From density inequalities to an energy bound: Tm⁶⁺

The thulium ion Tm⁶⁺ has 63 electrons and a fixed nucleus, with H = Σᵢ(−½∇ᵢ² − 69/rᵢ) + W (continuum, nonrelativistic, atomic units), where W sums 1/rᵢⱼ over 1953 pairs. A state with density ρ has kinetic energy T ≥ K∫ρ^(5/3) with K = 2.235 (Lieb–Thirring, with Frank, Hundertmark, Jex and Nam's constant), and ⟨W⟩ ≥ D(ρ) − C∫ρ^(4/3) with C = 1.68 (Lieb–Oxford), where D is the Hartree energy. Use them to bound Tm⁶⁺'s lowest energy E.

Bounds are rounded outwards (lower ones down, upper ones up). Gaps and percentages come from the printed numbers.

The Hartree–Fock determinant [Kr] 4d¹⁰ 4f¹⁰ 5s² 5p⁵ ⁶K° gives E ≤ −12931. It has T = 12931 against K∫ρ^(5/3) = 9568, and a repulsion 266 below its Hartree energy against the allowance C∫ρ^(4/3) = 580 (ρ spherically averaged). So Lieb–Thirring gives away 3363, or 26% of T, and Lieb–Oxford 314.

Without W, Lieb–Thirring gives E ≥ −1.471 × 69² × 63^(1/3) ≥ −27868, where the exact shells give −69²(2/2 + 8/8 + 18/18 + 32/32 + 3/50) ≥ −19330. To keep W, use D(ρ) ≥ ∫Vρ − D(σ), which drops D(ρ − σ) ≥ 0. Here σ is a sum of Gaussians of charges q and radii a, with the potential V = Σq erf(r/a)/r. Then E ≥ 63μ − D(σ) + ∫min[Kρ^(5/3) − Cρ^(4/3) − (69/r − V + μ)ρ], minimized over ρ at each point. With (q, a) = (1.5, 0.01), (8.3, 0.05), (23, 0.16), (29.8, 0.49) and μ = −4.9, E ≥ −20045. That is still 715 below the bare shells.

Instead, apply Lieb–Thirring only to a share ε of T, just to tame the concave term, and keep the rest exact. As f(ρ) = εKρ^(5/3) − Cρ^(4/3) ≥ −C²ρ/(4εK), that costs about εT + 63C²/(4εK) = 12931ε + 19.9/ε, which suggests ε ≈ 0.039. The full bound is best at ε = 0.038, which leaves 63 electrons in h = −0.481∇² − 69/r + V − C²/(0.152K), a shift of about 8.31. Then (q, a) = (1.2, 0.012), (5.2, 0.05), (16.1, 0.14), (27.8, 0.43), (12.5, 1) gives D(σ) ≤ 4965.58 (the unrounded sum of self-energies near 47.9, 216, 739, 717, 62.3 and cross terms near 137, 155, 87.5, 16.9, 635, 377, 73.3, 1117, 225, 360) and, per electron, the lower bounds 1s² −2094.08, 2s² −345.54, 2p⁶ −329.95, 3s² −85.88, 3p⁶ −78.87, 3d¹⁰ −65.76, 4s² −25.55, 4p⁶ −22.76, 4d¹⁰ −17.77, 5s² −12.61, 5p⁶ −11.80, 4f⁹ −11.58, so E ≥ −8727.12 − 4965.58 ≥ −13693.

A better line under f is a tangent to its convex envelope g, taken at the local value of σ: f(ρ) ≥ g(σ) + g′(σ)(ρ − σ). For ε = 0.056, g = f above ρ = (C/(2εK))³ = 302, where the determinant has about 16 electrons. Now h = −0.472∇² − 69/r + V + g′(σ), with (q, a) = (0.17, 0.0065), (1.2, 0.015), (5.7, 0.053), (16.4, 0.15), (26.1, 0.42), (13.5, 0.99). The tables give its terms at a few radii (adding V's parts as rounded), and then its filled levels beside the unscreened ones.

r | σ | V | g′(σ)
0.01 | 58900 | 16 + 79 + 120 + 123 + 70 + 15 = 423 | 229
0.03 | 7060 | 6 + 40 + 110 + 122 + 70 + 15 = 363 | 33.8
0.1 | 817 | 2 + 12 + 57 + 107 + 69 + 15 = 262 | −2.71
0.3 | 56.2 | 0.6 + 4.0 + 19.0 + 54.4 + 59.8 + 14.9 = 152.7 | −5.64
1 | 1.12 | 0.2 + 1.2 + 5.7 + 16.4 + 26.1 + 11.4 = 61.0 | −5.64
3 | under 0.001 | 0.06 + 0.40 + 1.90 + 5.47 + 8.70 + 4.50 = 21.03 | −5.64

subshell | electrons | −69²/(1.888n²) | determinant's orbital energy | level ≥
1s | 2 | −2522 | −2046 | −2000.72
2s | 2 | −630 | −339 | −334.11
2p | 6 | −630 | −323 | −320.47
3s | 2 | −280 | −80.4 | −81.50
3p | 6 | −280 | −73.3 | −75.22
3d | 10 | −280 | −60.2 | −63.49
4s | 2 | −158 | −19.4 | −22.54
4p | 6 | −158 | −16.4 | −19.94
4d | 10 | −158 | −11.1 | −15.18
5s | 2 | −101 | −5.06 | −9.80
5p | 6 | −101 | −4.10 | −9.01
4f | 9 | −158 | −4.48 | −8.94

With D(σ) ≤ 5029.84 (the unrounded sum of self-energies near 1.77, 38.3, 245, 715, 647, 73.4 and cross terms near 14.1, 20.5, 21.0, 11.9, 2.62, 140, 147, 84.1, 18.5, 663, 397, 87.6, 1083, 249, 370) and ∫[σg′(σ) − g(σ)] ≤ 205.05, E ≥ −8312.34 − 5029.84 − 205.05 ≥ −13548. Other shares, with σ refitted, give:

ε | constant shift: E ≥ | tangent: E ≥ | gain
0.01 | −14786 | −14785 | 1
0.03 | −13724 | −13664 | 60
0.1 | −14276 | −13635 | 641
0.2 | −15935 | −13994 | 1941

Evaluating each step in the determinant splits the gap (uncertified):

step | constant, ε = 0.038 | tangent, ε = 0.056
Lieb–Oxford | 314 | 314
Lieb–Thirring on εT | 128 | 188
replacing f by a line | 307 | 105
D(ρ − σ) | 1 | 1
the rest (orbital relaxation, mesh and rounding) | 12 | 9

The pointwise, constant and tangent bounds miss the determinant by 55%, 5.9% and 4.8% of its energy. In the last, Lieb–Oxford causes 51% of the gap. The bound −13548 closes 90% of the bare shells' gap. Onsager's smearing, which needs no share of T, gives the best bound, E ≥ −13188. The pointwise, constant and tangent bounds took 0.4, 1 and 6 seconds, but the constant one started from the σ of Onsager's bound, which took 7.